Two-electron density-matrix bounds for GeF⁺, (10e, 8o)

The bond length is set to 1.69 Å. H is the Coulomb Hamiltonian of 10 electrons in the 8 natural orbitals of a ¹A₁ CASSCF/cc-pVDZ solution, with 15 inner orbitals (8 a₁, 1 a₂, 3 b₁, 3 b₂) kept full. This finite model is defined by its integrals in double precision, and its lower bounds say nothing about the continuum.

Orbitals (C2v labels; main atomic weights; outer means beyond the valence shells):
1 (a₁): mainly s (σ); F 2s 80%, Ge 4s 14%
2 (a₁): σ on Ge; Ge 4s 79%, F 2s 9%
3 (b₁), 4 (b₂): F 2pπ
5 (a₁): σ; F 2p 79%, Ge 4p 16%
6 (a₁): partly outer σ
7 (b₁), 8 (b₂): partly outer F pπ

The determinant Φ with occupations |22222000⟩ lies at −2174.5123 hartree. E is H's lowest singlet eigenvalue, in millihartree (mEh) from there, and −E will be called the correlation energy. How closely does each positivity condition bound E, and what does it forbid?

Energy bounds are rounded outwards (lower ones down, upper ones up). The gaps and percentages that follow come from the printed numbers, and are rounded down where marked ≥.

⟨H⟩ is linear in the one- and two-electron density matrices (the moments), so its minimum under conditions that every state obeys is a lower bound, here certified in interval arithmetic. The minimizing moments are called the optimum. With annihilators a, occupations n = a†a and their total N, ⟨B†B⟩ ≥ 0 for any linear combination B of monomials aa (D), a†a† (Q) or a†a (G). For aaa (T1) or a†aa (T2), the three-electron terms cancel in ⟨B†B + BB†⟩ ≥ 0. The moments are spin-invariant, and obey the sum rules ⟨X(N − 10)⟩ = ⟨XS_z⟩ = 0 for X = 1 or a†a. So the 10 electrons form 15 singlet and 30 triplet pairs, and the 6 holes 6 and 9. The 352 distinct moments fill blocks of these sizes.
operators | A₁ | A₂ | B₁ | B₂
D, Q, spin 0 | 16 | 4 | 8 | 8
D, Q, spin 1 | 8 | 4 | 8 | 8
G, spin 0 | 24 | 8 | 16 | 16
G, spin 1 | 24 | 8 | 16 | 16
T1, spin 1/2 | 52 | 32 | 42 | 42
T1, spin 3/2 | 12 | 16 | 14 | 14
T2, spin 1/2 | 160 | 96 | 128 | 128
T2, spin 3/2 | 64 | 48 | 56 | 56

H couples Φ by V = 282 mEh to a function with occupations |22121110⟩ that lies Δ = 2521 above it, so those two alone reach about Δ/2 − √(V² + Δ²/4) = −31. Full CI (328 ¹A₁ functions) gives a state Ψ with the leading weights |22222000⟩ 0.964, |22121110⟩ 0.0070, |22211101⟩ 0.0070, |22112011⟩ 0.0068, |22220200⟩ 0.0048, |22022020⟩ 0.0039 and occupations 1.999, 1.999, 1.977, 1.977, 1.975, 0.026, 0.024, 0.024. Ψ proves E ≤ −111.855 and is numerically exact, so a lower bound's gap to that is its own slack. Among cheaper upper bounds, CISD (44 functions) gives −106.5, CISDT (127 functions) gives −107.8 and CISDTQ (251 functions) gives −111.678.

In the ladder, Pauli caps each spin orbital at one electron. An eigenvalue is the least value of a condition's mean square over B with coefficients of norm 1, and the last column has those below −10⁻⁵ of the next two conditions, at each optimum.
conditions | E ≥ | gap | gap over −E | seconds | eigenvalues
D | −8574 | 8462.145 | 7565% | 0.04 | Q −3.9, G −19
D+Pauli | −5885 | 5773.145 | 5161% | 0.04 | Q −1.0, G −7.1
DQ | −678 | 566.145 | 506% | 0.05 | G −0.96, T1 −0.20
DG | −128.19 | 16.335 | 15% | 0.09 | Q −0.025, T1 −0.013
DQG | −115.03 | 3.175 | 2.8% | 0.1 | T1 −0.0011, T2 −0.0016
DQG+T1 | −114.43 | 2.575 | 2.3% | 0.2 | T2 −0.00070
DQG+T2 | −112.154 | 0.299 | 0.27% | 1.3 | –
DQG+T1+T2 | −112.154 | 0.299 | 0.27% | 1.5 | –

D alone lets orbital 2 [σ on Ge] hold 4.86 electrons, and Pauli closes 32% of the D gap.

The D+Pauli optimum violates Q, for example on orbitals 2 [σ on Ge] and 5 [σ]. For B = a†₂↑a†₅↑, B†B = (1−n₂↑)(1−n₅↑) = 1 − n₂↑ − n₅↑ + n₂↑n₅↑ has the rounded mean 0.000 in Ψ, but −0.972 in that optimum. In all, Q closes 90% of the D+Pauli gap. Imposing this inequality alone gives E ≥ −5839, or 0.9% of the gain from Q. All of Q on these 2 orbitals gives E ≥ −5517, or 7.1% of that gain.

The DQ optimum violates G, for example on orbitals 3 [F 2pπ], 5 [σ], 6 [partly outer σ] and 7 [partly outer F pπ]. Take B₁ = a†₇↑a₃↑, B₂ = a†₆↓a₅↓ and B₃ = a†₅↑a₆↑.
rounded mean of | Ψ | DQ
B₁†B₁ = n₃↑(1−n₇↑) = n₃↑ − n₃↑n₇↑ | 0.988 | 0.912
B₂†B₂ = n₅↓(1−n₆↓) = n₅↓ − n₅↓n₆↓ | 0.987 | 0.911
B₃†B₃ = (1−n₅↑)n₆↑ = n₆↑ − n₅↑n₆↑ | 0.012 | 0.086
B₁†B₂ = a†₃↑a₇↑a†₆↓a₅↓ = −a†₃↑a†₆↓a₇↑a₅↓ | 0.008 | 0.001
B₁†B₃ = a†₃↑a₇↑a†₅↑a₆↑ = −a†₃↑a†₅↑a₇↑a₆↑ | −0.036 | −0.278
B₂†B₃ = a†₅↓a₆↓a†₅↑a₆↑ = a†₅↑a†₅↓a₆↓a₆↑ | −0.070 | −0.278
For B = B₁ + B₂ + 3B₃, the last column gives ⟨B†B⟩ = 0.912 + 0.911 + 9×0.086 + 2×0.001 − 6×0.278 − 6×0.278 = −0.737, against 1.463 in Ψ. In all, G closes 99.4% of the DQ gap. Imposing this 3×3 block alone gives E ≥ −645, or 5.9% of the gain from G. All of G on these 4 orbitals gives E ≥ −474, or 36% of that gain.

The DG optimum violates Q, for example on orbitals 3 [F 2pπ] and 7 [partly outer F pπ]. Take B₁ = a†₇↑a†₇↓ and B₂ = a†₃↑a†₃↓.
rounded mean of | Ψ | DG
B₁†B₁ = (1−n₇↑)(1−n₇↓) = 1 − n₇↑ − n₇↓ + n₇↑n₇↓ | 0.9810 | 0.9803
B₂†B₂ = (1−n₃↑)(1−n₃↓) = 1 − n₃↑ − n₃↓ + n₃↑n₃↓ | 0.0045 | 0.0035
B₁†B₂ = a₇↓a₇↑a†₃↑a†₃↓ = a†₃↑a†₃↓a₇↓a₇↑ | −0.0639 | −0.0754
In the last column the cross term's size exceeds the Cauchy–Schwarz limit √(0.9803×0.0035) = 0.0586. For B = B₁ + 10B₂, ⟨B†B⟩ = 0.9803 + 100×0.0035 − 20×0.0754 = −0.1777, against 0.1530 in Ψ. In all, Q closes 81% of the DG gap. Imposing this 2×2 block alone gives E ≥ −128.13, or 0.5% of the gain from Q. All of Q on these 2 orbitals gives E ≥ −128.11, or 0.6% of that gain.

The DQG optimum violates T1, for example on orbitals 3, 4 [F 2pπ] and 7, 8 [partly outer F pπ]. Take B₁ = a₈↓a₄↑a₃↑ and B₂ = a₇↑a₃↓a₃↑ (braces are anticommutators).
rounded mean of | Ψ | DQG
{B₁†, B₁} = n₃↑n₄↑n₈↓ + (1−n₃↑)(1−n₄↑)(1−n₈↓) = 1 − n₃↑ − n₄↑ − n₈↓ + n₃↑n₄↑ + n₃↑n₈↓ + n₄↑n₈↓ | 0.00629 | 0.00621
{B₂†, B₂} = n₃↑n₃↓n₇↑ + (1−n₃↑)(1−n₃↓)(1−n₇↑) | 0.00044 | −0.00004
{B₁†, B₂} = [n₃↑ + (1−n₃↑)]a†₄↑a†₈↓a₇↑a₃↓ = a†₄↑a†₈↓a₇↑a₃↓ | −0.00048 | −0.00082
The last column's −0.00004 for B₂ is already impossible, and the cross term makes it worse. For B = B₁ + 5B₂, ⟨B†B + BB†⟩ = 0.00621 − 25×0.00004 − 10×0.00082 = −0.00299, against 0.01249 in Ψ. In all, T1 closes 19% of the DQG gap. Imposing this 2×2 block alone gains next to nothing. All of T1 on these 4 orbitals gives E ≥ −115.00, or 5.0% of the gain from T1.

The DQG optimum violates T2, for example on orbitals 2 [σ on Ge], 3, 4 [F 2pπ] and 7, 8 [partly outer F pπ]. Take B₁ = a†₂↑a₈↑a₇↑ and B₂ = a†₂↑a₄↑a₃↑.
rounded mean of | Ψ | DQG
{B₁†, B₁} = (1−n₂↑)n₇↑n₈↑ + n₂↑(1−n₇↑)(1−n₈↑) = n₂↑ − n₂↑n₇↑ − n₂↑n₈↑ + n₇↑n₈↑ | 0.9777 | 0.9778
{B₂†, B₂} = (1−n₂↑)n₃↑n₄↑ + n₂↑(1−n₃↑)(1−n₄↑) | 0.0019 | 0.0011
{B₁†, B₂} = [(1−n₂↑) + n₂↑]a†₇↑a†₈↑a₄↑a₃↑ = a†₇↑a†₈↑a₄↑a₃↑ | 0.0361 | 0.0378
In the last column the cross term's size exceeds the Cauchy–Schwarz limit √(0.9778×0.0011) = 0.0328. For B = B₁ − 21B₂, ⟨B†B + BB†⟩ = 0.9778 + 441×0.0011 − 42×0.0378 = −0.1247, against 0.2994 in Ψ. In all, T2 closes 91% of the DQG gap. Imposing this 2×2 block alone gives E ≥ −115.00, or 1.0% of the gain from T2. All of T2 on these 5 orbitals gives E ≥ −114.81, or 7.6% of that gain.

The DQG+T1 optimum violates T2, for example on orbitals 1 [mainly s (σ)] and 7 [partly outer F pπ]. For B = a†₁↓a₇↑a₁↑, {B†, B} = n₁↑(1−n₁↓)n₇↑ + (1−n₁↑)n₁↓(1−n₇↑) = n₁↓ − n₁↑n₁↓ + n₁↑n₇↑ − n₁↓n₇↑ has the mean 0.00007 in Ψ, but −0.00008 in that optimum. In all, T2 closes 88% of the DQG+T1 gap. Imposing this inequality alone gains next to nothing. All of T2 on these 2 orbitals gains next to nothing.

The optima's moments, here and above, are uncertified. In this selection, n with no arrow counts both spins, and S is an orbital's spin.
rounded mean of | Ψ | DQG+T1+T2 | DQG+T1 | DQG | DQ
n₁ | 1.999 | 1.999 | 1.999 | 1.999 | 1.999
n₂ | 1.999 | 1.999 | 1.999 | 1.998 | 1.993
n₃, n₄ | 1.977 | 1.976 | 1.975 | 1.975 | 1.825
n₅ | 1.975 | 1.975 | 1.974 | 1.974 | 1.829
n₆ | 0.026 | 0.026 | 0.027 | 0.028 | 0.178
n₇, n₈ | 0.024 | 0.024 | 0.025 | 0.025 | 0.176
a†₆↑a†₆↓a₅↓a₅↑ | −0.070 | −0.070 | −0.072 | −0.071 | −0.278
a†₇↑a†₇↓a₃↓a₃↑ | −0.064 | −0.064 | −0.065 | −0.065 | −0.279
a†₆↑a†₆↓a₂↓a₂↑ | −0.014 | −0.014 | −0.017 | −0.022 | −0.023
S₅·S₆ | −0.010 | −0.010 | −0.010 | −0.010 | −0.001
S₃·S₇ | −0.010 | −0.010 | −0.010 | −0.010 | −0.004

So −112.154 ≤ E ≤ −111.855. CISD provably holds at least 106.5/115.03 ≥ 92.5% of the correlation energy by DQG, and 106.5/112.154 ≥ 94.9% by DQG+T1+T2.